³³S in the d5/2–s1/2–d3/2 shell model with a contact force, spin 5/2

³³S is modelled as eight protons and nine neutrons outside an inert ¹⁶O core, in the finite basis of the orbits 0d5/2, 1s1/2 and 0d3/2 at ε = 0, 0.9 and 5.1 MeV. They interact only through the contact force −C b³ δ(r₁ − r₂), for oscillator orbitals of length b, with C = 120 MeV for pairs of isospin 0 and 80 MeV for isospin 1. Bound E, the lowest of the 2,361 levels with spin I = 5/2.

Bounds are rounded outwards (lower ones down, upper ones up). Gaps come from the printed numbers.

Diagonal elements of the interaction V, in MeV:
d5/2–d5/2, J = 0…5: −4.00, −3.26, −0.91, −1.83, −0.38, −2.86
d5/2–s1/2, J = 2, 3: −0.95, −2.38 (T = 0) and −0.95, 0 (T = 1)
d5/2–d3/2, J = 1…4: −7.20, −2.86, −1.49, −2.86 (T = 0) and 0, −0.46, 0, −1.52 (T = 1)
s1/2–s1/2, J = 0, 1: −3.25, −4.88
s1/2–d3/2, J = 1, 2: −2.38, −1.43 (T = 0) and 0, −0.63 (T = 1)
d3/2–d3/2, J = 0…3: −2.67, −2.40, −0.53, −2.40
Between J = 0 pairs in d5/2, s1/2, d3/2, V ≈ [−4.00, −1.37, −3.27; −1.37, −3.25, −1.12; −3.27, −1.12, −2.67].

Average over all determinants of protons (d5/2)⁶ (s1/2)², neutrons (d5/2)⁶ (s1/2)² (d3/2)¹. Pair counts times means of the unrounded V, isospin 0 then 1, are 21·(−2.571) + 45·(−0.800) for d5/2–d5/2, 12·(−1.786) + 36·(−0.397) for d5/2–s1/2, 3·(−3.000) + 9·(−0.667) for d5/2–d3/2, 3·(−4.881) + 3·(−3.254) for s1/2–s1/2 and 1·(−1.786) + 3·(−0.397) for s1/2–d3/2. With Σε = 8.7, this centroid, taken without regard to spin, is −159.40.

H is the sum over 136 pairs of V + (ε₁ + ε₂)/16, whose lowest eigenvalues, with their (J, T), are at least −10.904 (1, 0), −7.201 (0, 1), −4.324 (3, 0) and −4.132 (2, 0). So E ≥ 136·(−10.904) ≥ −1482.95. By Sasaki's bound one pair state holds at most (17 − 1)/2 = 8 pairs, so filling the multiplets gives E ≥ 24·(−10.904) + 24·(−7.201) + 56·(−4.324) + 32·(−4.132) ≥ −808.89.

Minimizing ⟨H⟩ over two-body density matrices that obey necessary conditions gives a lower bound. Coupled to good angular momentum, the matrix has 63 entries, with ⟨I²⟩ = 35/4 (which fixes the spin only on average) and ⟨T²⟩ ≥ 3/4. D, Q and G require ⟨O†O⟩ ≥ 0 for O = aa, a†a† and a†a, and T1 and T2 require ⟨O†O + OO†⟩ ≥ 0 for a†a†a† and a†a†a, in blocks labelled by the rank and isospin of O. Where a row's optimum clearly violates a block not yet imposed, one is named.
conditions | blocks, largest size | E ≥ | gap | violated eigenvalue | time
D | 10, 5 | −736.85 | 5953% | G(2, 0): −7.6 | 40 ms
DQ | 20, 5 | −239.55 | 740% | G(2, 0): −0.99 | 50 ms
DG | 22, 8 | −187.07 | 190% | Q(2, 1): −0.23 | 80 ms
DQG | 32, 8 | −180.41 | 120% | T2(3/2, 1/2): −0.13 | 90 ms
+T1 | 45, 22 | −180.41 | 120% | T2(3/2, 1/2): −0.13 | 0.2 s
+T2 | 60, 66 | −175.74 | 71% | – | 0.8 s
From above, diagonalization (10,014 states, 1 s) gives −168.94. So −175.74 ≤ E ≤ −168.94 MeV, with the lower bound from the +T2 row, whose own certificate isn't printed. Gaps to that upper bound are shares of 9.54 MeV, the trial state's gain below the centroid.

In the trial state, the DQG certificate's squares make up its gap of 11.47 MeV (G 72%, Q 28%). Of its 12 G blocks, these matter most. Listed, from unrounded values, are the lowest eigenvalue at the DQ optimum, the MeV lost if the block is dropped, its squares' value in the trial state, and the main transitions in its leading square.
block | eigenvalue | loss | value | transitions
(1, 0) | −0.70 | 14 | 0.74 | 51% d3/2→d5/2, 17% d3/2→d3/2, 13% s1/2→s1/2
(3, 0) | −0.50 | 5.9 | 1.23 | 43% d3/2→d5/2, 34% d5/2→d5/2, 14% d3/2→d3/2
(1, 1) | −0.35 | 4.8 | 3.13 | 36% d3/2→d5/2, 22% d5/2→d5/2, 18% s1/2→s1/2
(2, 0) | −0.99 | 4.5 | 1.00 | 36% s1/2→d5/2, 27% d3/2→s1/2, 24% d5/2→s1/2
(2, 1) | −0.30 | 2.4 | 1.93 | 32% d5/2→d5/2, 26% d3/2→d5/2, 14% d3/2→d3/2
(0, 1) | −0.54 | 0.71 | 0.21 | 60% s1/2→s1/2, 25% d5/2→d5/2, 15% d3/2→d3/2

The orbits' occupations (uncertified), and the number of pairs in the fullest J = 0 isotriplet:
optimum | d5/2 | s1/2 | d3/2 | pairs
DQ | 9.24 | 2.61 | 5.15 | 5.90
DQG | 9.24 | 2.89 | 4.87 | 2.62
+T1 | 9.24 | 2.89 | 4.87 | 2.62
+T2 | 9.88 | 3.23 | 3.89 | 2.65
diagonalization | 9.37 | 3.39 | 4.23 | 2.52

With ⟨H⟩ ≤ −168.94 added, the last rung proves that the lowest state has, on average, 7.73 to 11.49 nucleons in d5/2, 0.51 to 4.00 in s1/2 and 1.83 to 6.32 in d3/2. So d5/2 holds at least 0.51 fewer than the 12 of simple filling.